Chiral Rabi model with a Stark term: lowest level of a sector

A doublet (σz = ±1, σ₊ = σ₋† = |↑⟩⟨↓|) couples to untruncated oscillators a and b. In units of a's quantum,
H = a†a + 0.75b†b + 0.5σz + 0.25σz a†a + 0.4(aσ₊ + a†σ₋) + 0.4(b†σ₊ + bσ₋).
Enclose the lowest energy E among the states that H connects to |0,0,↓⟩ (no quanta in a, none in b).

Bounds are rounded outwards (lower ones down, upper ones up). Gaps, misses and percentage errors come from the printed numbers.

aσ₊ annihilates |0,0,↓⟩, and b†σ₊ and a†σ₋ alternately generate |0,0,↓⟩, |0,1,↑⟩, |1,1,↓⟩, |1,2,↑⟩, |2,2,↓⟩, …. In this chain d(n) = ⟨n|H|n⟩ and β(n) = ⟨n−1|H|n⟩², counting sites from 0.
|j,j,↓⟩: d(2j) = j + 0.75j − 0.5 − 0.25j = 1.5j − 0.5, β(2j) = 0.16j.
|j,j+1,↑⟩: d(2j+1) = j + 0.75(j+1) + 0.5 + 0.25j = 2j + 1.25, β(2j+1) = 0.16(j+1).
Thus d = −0.5, 1.25, 1, 3.25, 2.5, 5.25, 4, 7.25, … and β = 0, 0.16, 0.16, 0.32, 0.32, 0.48, 0.48, 0.64, ….

For any weight q > 0, a link can lower the energy by at most qψ(n)² + (β/q)ψ(n−1)², by a completed square. So H ≥ diag R, with R(n) = d(n) − q(n) − β(n+1)/q(n+1) and q(0) = 0. The weights q(2j) = j and q(2j+1) = 1.6(j+1) give
R(2j) = 1.5j − 0.5 − j − 0.1 = 0.5j − 0.6,
R(2j+1) = 2j + 1.25 − 1.6(j+1) − 0.16 = 0.4j − 0.51.
So R = −0.6, −0.51, −0.1, −0.11, 0.4, … and E ≥ R(0) = −0.6.

Now keep sites 0 to 3 exact. For the tail, q(2j) = 1.25j and q(2j+1) = 1.25(j+1) give
R(2j) = 1.5j − 0.5 − 1.25j − 0.128 = 0.25j − 0.628,
R(2j+1) = 2j + 1.25 − 1.25(j+1) − 0.128 = 0.75j − 0.128.
Beyond site 3, R(n) ≥ R(4) = −0.128 ≥ x = −0.5923, so there the pivots of H − x, eliminated inwards by p(n) = d(n) − x − β(n+1)/p(n+1), are at least q(n). From q(4) = 2.5, rounding down:
p(3): 3.8423 − 0.32/2.5 → 3.7143
p(2): 1.5923 − 0.32/3.7143 → 1.5061
p(1): 1.8423 − 0.16/1.5061 → 1.736
p(0): 0.0923 − 0.16/1.736 → 0.0001
All are positive, so E ≥ −0.5923. The state ψ = (100, −23, 6, −1) has Σψ² = 10566 and Σdψ² = −5000 + 661.25 + 36 + 3.25 = −4299.5, and the links subtract 2(2300√0.16 + 138√0.16 + 6√0.32) ≥ 1957.1, so ⟨H⟩ ≤ (−4299.5 − 1957.1)/10566 ≤ −0.5921.

The coupling lowers the level by S = d(0) − E ≈ 0.0922. Each row is a separate certificate, whose pivots keep more digits than the worked ones.
last site kept | lower (pivots) | upper (chain cut there) | gap/S | time
1 | −0.5933 | −0.5870 | 0.068 | 4 ms
2 | −0.59233 | −0.59188 | 0.0049 | 3 ms
3 | −0.592170 | −0.592159 | 1.2e-4 | 3 ms
4 | −0.59216804 | −0.59216767 | 4.0e-6 | 3 ms
5 | −0.5921679070 | −0.5921679016 | 5.9e-8 | 3 ms

The bound −0.6 misses by 8.5% of S, of which 81% is ⟨R⟩ − R(0) and 19% the dropped squares. Uncertified, ⟨a†a⟩ ≈ 0.00363, ⟨b†b⟩ ≈ 0.0539 and ⟨σz⟩ ≈ −0.899.

Second-order perturbation theory about site 0 gives −0.5 − 0.16/1.75 ≈ −0.591429, which is too high by 0.80% of S. Fourth order adds (0.16/1.75²)(0.16/1.75 − 0.16/1.5) ≈ −0.000796, and the sum, −0.592225, is too low by 0.062% of S.

With the couplings scaled by λ, new round weights, and the miss and S taken from each row's upper bound:
λ | bound from the least R | E | its miss/S
0.25 | −0.506250 | [−0.505718, −0.505717] | 9.3%
0.5 | −0.52500 | [−0.52291, −0.52290] | 9.2%
1.5 | −0.7250 | [−0.7092, −0.7091] | 7.6%
2 | −0.9000 | [−0.8751, −0.8750] | 6.7%
3 | −1.4000 | [−1.3539, −1.3538] | 5.4%